A correlation in the hard-core lattice gas on the martini lattice with two types of bond

The infinite martini lattice has sites A, B, C and D in each cell (x,y). With a bare letter meaning cell 0, the bonds of type 1 are the translates of A–B, A–C and B–C; those of type 2 are the translates of A–D(0,−1), B–D(−1,0) and C–D. Each site holds n = 0 or 1 particles. The Boltzmann weight has a factor (1 − nᵢnⱼ) for each bond of type 1, (2/3)^(nᵢnⱼ) for each bond of type 2 and 3^nᵢ for each site. Bound ⟨nᵢnⱼ⟩ on sites C and D(0,−1), averaged over the lattice's symmetries, in any periodic Gibbs state.

Bounds are rounded outwards (lower ones down, upper ones up), and the gaps between them come from the printed numbers.

Averaging over lattice symmetries keeps a state Gibbs. In a Gibbs state any finite set of free sites has Boltzmann probabilities given its boundary (the Dobrushin–Lanford–Ruelle equations), but the boundary's distribution is unknown. So any quantity's average lies between its least and greatest conditional mean, and terms that average to zero by symmetry may be added to it first. The tables give these conditional means, with one boundary state for each distinct row of means, and in each ⟨X⟩ is the wanted average. Boundary states that break an exclusion, or leave the free sites no allowed state, cannot occur and are left out.

Let site 0 = A be free, with the boundary 1 = B, 2 = C, 3 = D(0,−1). Take X = (n₁n₃ + n₂n₃)/2, Y = n₀ and V = (n₁ + n₂)/2. By symmetry ⟨Y⟩ = ⟨V⟩.
boundary | odds 0:1 | X | Y | V | X + (2/5)(Y − V)
000 | 1:3 | 0 | 3/4 | 0 | 3/10
001 | 1:2 | 0 | 2/3 | 0 | 0.267
010 | 1:0 | 0 | 0 | 1/2 | −0.200
011 | 1:0 | 1/2 | 0 | 1/2 | 3/10
X is least at 000, 001 and 010, so ⟨X⟩ ≥ 0. X + (2/5)(Y − V) is greatest at 000 and 011, so ⟨X⟩ ≤ 3/10.

Let sites 0 = D(0,−1) and 1 = A be free, with the boundary 2 = B(1,−1), 3 = C(0,−1), 4 = B, 5 = C. Take X = (n₀n₄ + n₀n₅)/2, Y = n₁, V = (n₄ + n₅)/2 and W = (n₂ + n₃)/2. By symmetry ⟨Y⟩ = ⟨V⟩ and ⟨Y⟩ = ⟨W⟩.
boundary | odds 00:01:10:11 | X | Y | V | W | X + (11/30)(Y − V) − (5/56)(Y − W) | X + (19/61)(Y − V) + (1/190)(Y − W)
0000 | 1:3:3:6 | 0 | 9/13 | 0 | 0 | 0.192 | 0.2193
0001 | 1:0:3:0 | 3/8 | 0 | 1/2 | 0 | 23/120 | 0.219
0100 | 1:3:2:4 | 0 | 7/10 | 0 | 1/2 | 0.239 | 0.219
0101 | 1:0:2:0 | 1/3 | 0 | 1/2 | 1/2 | 0.195 | 0.175
1100 | 3:9:4:8 | 0 | 17/24 | 0 | 1 | 0.286 | 0.219
1101 | 3:0:4:0 | 2/7 | 0 | 1/2 | 1 | 23/120 | 0.125
X + (11/30)(Y − V) − (5/56)(Y − W) is least at 0001 and 1101, so ⟨X⟩ ≥ 23/120. X + (19/61)(Y − V) + (1/190)(Y − W) is greatest at 0000, so ⟨X⟩ ≤ 0.2193.

Using every such identity gives a linear program for the boundary states' probabilities. Each row below adds one set of free sites, which replaces any that it contains. Gaps are relative to |⟨nᵢnⱼ⟩|, which is 0.204 at the last row's midpoint.
region added | unknowns | ⟨nᵢnⱼ⟩ ≥ | ⟨nᵢnⱼ⟩ ≤ | gap | time
each single site | 8 | 0.193 | 0.231 | 19% | 0.01 s
A, B | 10 | 0.193 | 0.210 | 8.3% | 0.01 s
D(0,−1), A | 13 | 0.193 | 0.210 | 8.3% | 0.01 s
A, B, C | 11 | 0.193 | 0.210 | 8.3% | 0.02 s
D(−1,0), A, B | 20 | 0.2030 | 0.2050 | 0.98% | 0.02 s
D(−1,0), A, B, C | 10 | 0.2031 | 0.2048 | 0.83% | 0.01 s
D(0,−1), D(−1,0), A, B, C | 20 | 0.20386 | 0.20416 | 0.15% | 0.01 s
D(0,−1), A(1,−1), B(1,−1), A, B, C | 52 | 0.20398 | 0.20411 | 0.064% | 0.05 s
D(0,−1), A(1,−1), B(1,−1), C(1,−1), A, B, C | 40 | 0.20398 | 0.20411 | 0.064% | 0.04 s
D(0,−1), A(1,−1), B(1,−1), C(1,−1), D(−1,0), A, B, C | 64 | 0.204028 | 0.204043 | 0.0074% | 0.07 s

In row 10, the range is [0.1662, 0.2302] from one region and its own symmetries alone, [0.2039, 0.2042] with identities between single sites and [0.2040, 0.2041] with those between pairs. With the weight (2/3)^(nᵢnⱼ) changed to w^(nᵢnⱼ), row 10 gives [0.1727, 0.1737] at w = 1/3, [0.1898, 0.1900] at w = 1/2, [0.2134, 0.2135] at w = 4/5 and [0.2181, 0.2182] at w = 7/8.